Certified correlations of a spin-(½, 1, ½, ½, ½, ½) Heisenberg branched chain with six sites and three pendant spins per cell

Each cell n ∈ ℤ has spins aₙ, bₙ, cₙ, dₙ, fₙ and gₙ of lengths ½, 1, ½, ½, ½ and ½ (ħ = 1), and

H = Σₙ [0.25 (aₙ·bₙ + dₙ·fₙ + fₙ·gₙ) + aₙ·cₙ + cₙ·fₙ + fₙ·aₙ₊₁].

Bound the mean of O = bₙ·cₙ, averaged over n, in every ground state, and then other correlations.

Bounds, including those on probabilities, are rounded outwards (lower ones down, upper ones up). Widths and probabilities come from the printed bounds.

The spectrum of O runs from −1 to 0.5. A matrix-product state of bond dimension χ = 48 has energy at most U = −1.5146 per cell. A ground state of H is a trial state for H + tΣₙO, so if that operator's energy is at least L(t), then t⟨O⟩ ≥ L(t) − U.

For t = 0.5, that operator is the sum of the translates of

K = 0.25 a₁·b₁ + a₁·c₁ + c₁·f₁ + 0.25 d₁·f₁ + 0.25 f₁·g₁ + f₁·a₂ + 0.5 b₁·c₁.

The lowest sectors of K begin at −1.728 for total spin 0, −1.712 for 1 and −1.674 for 2. So ⟨O⟩ ≥ (−1.728 + 1.5146)/0.5 ≥ −0.427.

Averaged over translations, any state's density matrix on the consecutive sites f₁, g₁, a₂, b₂, c₂, d₂, f₂, g₂, a₃, b₃ (written f₁…b₃) has equal marginals on its first and last four spins. Minimizing the energy over all such matrices, at round values of t picked with hindsight from the optimization below, gives:

t | L(t) | ⟨O⟩
−2 | −2.455 | ≤ 0.471
−1 | −1.978 | ≤ 0.464
−0.5 | −1.751 | ≤ 0.473
0.1 | −1.5176 | ≥ −0.030
0.2 | −1.4936 | ≥ 0.105
0.5 | −1.617 | ≥ −0.205

With t optimized for each side, and shown rounded, the interval closes as follows. Each row rests on separate certificates, which are not printed. At infinite t, H drops out, which leaves a bound on O alone, such as an end of its spectrum. Widths are fractions of the operator's spectral range.

best cluster tried of each length, by L(0) | L(0) | best t (lower, upper) | ⟨O⟩ | width | time
a₁…a₂ | −1.711 | 0.4654, −∞ | −0.425 to 0.5 | 62% | 0.4 s
b₁…c₂ | −1.701 | 0.451, −5.8 | −0.460 to 0.493 | 64% | 0.3 s
f₁…a₃ | −1.559 | 0.214, −1.17 | 0.104 to 0.468 | 24% | 0.4 s
f₁…b₃ | −1.550 | 0.2096, −0.92 | 0.106 to 0.464 | 24% | 2 s

Without any U, f₁…b₃ allows −1 to 0.5; with U = −0.99999 (χ = 1), −0.965 to 0.5; with U = −1.489 (χ = 2), −0.008 to 0.483; with U = −1.5079 (χ = 4), 0.074 to 0.470.

The same method bounds other means. The last two columns, from the density matrix that gives L(0) and from the trial state, are uncertified.

operator | spectral range | proved on f₁…b₃ | width | at L(0) | trial state
aₙ·bₙ | 1.5 | −0.723 to −0.208 | 34% | −0.497 | −0.530
aₙ·cₙ | 1 | −0.559 to −0.321 | 24% | −0.448 | −0.437
dₙ·fₙ | 1 | −0.433 to −0.054 | 38% | −0.258 | −0.265
fₙ·aₙ₊₁ | 1 | −0.516 to −0.275 | 24% | −0.406 | −0.376
bₙ·cₙ | 1.5 | 0.106 to 0.464 | 24% | 0.344 | 0.371
cₙ·dₙ | 1 | 0.013 to 0.239 | 23% | 0.179 | 0.186
gₙ·aₙ₊₁ | 1 | 0.005 to 0.246 | 24% | 0.198 | 0.196
bₙ·dₙ | 1.5 | −0.389 to 0.5 | 59% | 0.447 | 0.476
dₙ·gₙ | 1 | −0.162 to 0.25 | 41% | 0.235 | 0.250

These averages over n have consequences. The spins aₙ and bₙ add up to ½ with mean probability 47.2 to 81.6%. The spins aₙ and cₙ are entangled for at least some n, as −0.321 < −0.25, the limit for separable states, and form a singlet with mean probability 57.1 to 80.9%. The spins fₙ and aₙ₊₁ are entangled for at least some n, as −0.275 < −0.25, and form a singlet with mean probability 52.5 to 76.6%. The signs of ⟨bₙ·dₙ⟩ and ⟨dₙ·gₙ⟩ stay open.